Finite-size gap criteria for a spin-1 chain with a polarized valence bond

On an infinite chain with the spin-1 states |+⟩, |0⟩, |−⟩, Ω has amplitudes ⋯A(s₁)A(s₂)⋯, where
A(+) = [[0,4], [0,0]]
A(0) = [[1,0], [0,−4]]
A(−) = [[0,0], [−1,0]]
In H = Σhᵢ, each h projects 2 adjacent sites on the kernel of their density matrix in Ω. Bound the bulk gap Δ.

All bounds are rounded outwards (lower ones down, upper ones up). The percentage width comes from the printed bounds, as does the percentage after “at least”, which is rounded down.

The entries of A(s₁)A(s₂) give the 2-site states that occur in Ω:
(1,1): −4|+−⟩ + |00⟩
(1,2): −16|+0⟩ + 4|0+⟩
(2,1): 4|0−⟩ − |−0⟩
(2,2): 16|00⟩ − 4|−+⟩
They span 4 of 9 dimensions. Products of length 2 span all 2×2 matrices and 3 sites have exactly 4 zero-energy states. So on any longer stretch those differ only by their end indices, and Ω is the infinite chain's only one. The range of h is the orthogonal complement, spanned by these orthogonal vectors (squared norms in brackets):
φ₁ = |++⟩ (1)
φ₂ = |−−⟩ (1)
φ₃ = |+0⟩ + 4|0+⟩ (17)
φ₄ = |+−⟩ + 4|00⟩ + 16|−+⟩ (273)
φ₅ = |0−⟩ + 4|−0⟩ (17)

H² is H plus anticommutators, and only those of overlapping terms can be negative. Projectors obey {h₁,h₂} ≥ −c(h₁ + h₂), where c² is the largest eigenvalue x < 1 of h₁h₂. Its distinct blocks with such an x above 0, with the inner products of the unnormalized vectors:
φ₁|0⟩, φ₃|+⟩ against |0⟩φ₁, |+⟩φ₃: [[0,1], [4,4]]; (289x − 16)(x − 1) = 0; x = 16/289
φ₁|−⟩, φ₃|0⟩, φ₄|+⟩ against |−⟩φ₁, |0⟩φ₃, |+⟩φ₄: [[0,0,1], [0,4,4], [16,16,16]]; (74529x − 256)(289x − 16)(x − 1) = 0; x = 16/289
φ₃|−⟩, φ₄|0⟩, φ₅|+⟩ against |−⟩φ₃, |0⟩φ₄, |+⟩φ₅: [[0,4,1], [16,16,4], [16,16,0]]; x = 0.00872
So c ≤ 4/17: H² ≥ (1 − 2c)H gives Δ ≥ 9/17.

Finite-size criteria. Let εₘ be the least nonzero level of m consecutive terms. Here ε₂ ≥ 13/17, so for weights wⱼ the translates of (Σwⱼhⱼ)² sum to at least ε₂(Σwⱼ)²H/2, by Cauchy–Schwarz. That sum counts the products of terms n apart with weight qₙ = Σwⱼwⱼ₊ₙ. Compared with q₁H², it lacks only products of commuting terms, which are ≥ 0, and h² = h bounds its excess.
Knabe's flat weights: w = (1, 1), q = (2, 1), so H² + H ≥ (2²/2)·13/17H, and Δ ≥ 9/17.

The transfer map E(X) = ΣA(s)XA(s)ᵀ is [[1,16], [1,16]] on X₁₁,X₂₂ and −4 on X₁₂ (likewise transposed). From (x + 4)²x(x − 17) = 0 its top eigenvalue is λ = 17, with left eigenvector L = diag(1, 16) and right R = diag(1, 1). The next in modulus is −4, so the correlation length is 0.691.

Upper bound. Superpose, with phases zˣ = e^(ikx), the states in which site x has B in place of A, where B(+) = e₂₂, B(0) = 0, B(−) = 0 in matrix units eᵢⱼ. A term of H feels only the copies with B under it, and each φ with N ≠ 0 contributes:
φ | N = ⟨φ|BA + zAB⟩ | tr(N†LNR)/‖φ‖²
φ₁ | 4ze₁₂ | 16
φ₃ | (−4−16z)e₂₂ | 256 + (2048/17) cos k
φ₄ | −e₂₁ | 16/273
The sum 74272/273 + (2048/17) cos k, over λ²tr(LR) = 4913, is the energy per site: 0.03085 at k = π. Copies 0,1,2,3 sites apart overlap by 16/289, 0, 0, 0, and the Fourier sum of all overlaps is the squared norm per site, 16/289. So Δ ≤ 0.558. The single mode Σₓe^(ikx)(Oₓ − ⟨O⟩)Ω with O = |+⟩⟨0| and k = π gives 0.572. Optimizing B on 1, 2, 3, 4, 5 sites (8, 24, 72, 216, 648 parameters, 2 s) gives Δ ≤ 0.5526, 0.55137, 0.55134, 0.55134, 0.55134 at k = π.

The lower bounds from each length follow. A semidefinite program also finds a γ for which H² − γH splits into positive m-term pieces and positive distant products, so Δ ≥ γ.
m | largest matrix | εₘ ≥ | Knabe | unknowns in the program | γ | seconds
2 | 7 | 13/17 | 9/17 | 5 | 0.5295 | 0.03
3 | 19 | 0.6743 | 0.511 | 59 | 0.5497 | 0.07
4 | 51 | 0.6314 | 0.508 | 525 | 0.55117 | 0.3
5 | 141 | 0.6077 | 0.509 | – | not run | 0.06
6 | 393 | 0.5932 | 0.511 | – | not run | 0.4

So 0.55117 ≤ Δ ≤ 0.55134, a width of 0.031% of the upper bound. The level ε₆ exceeds Δ by at least 7.5%.

Multiplying A(0) by t and rebuilding h gives these brackets, from γ on 4 terms and B on 4 sites:
t | correlation length | Δ
1/3 | 2.12 | 0.0629 to 0.0643
1/2 | 0.954 | 0.348 to 0.349
1 | 0.691 | 0.551 to 0.552
2 | 0.719 | 0.530 to 0.531
3 | 0.721 | 0.529 to 0.530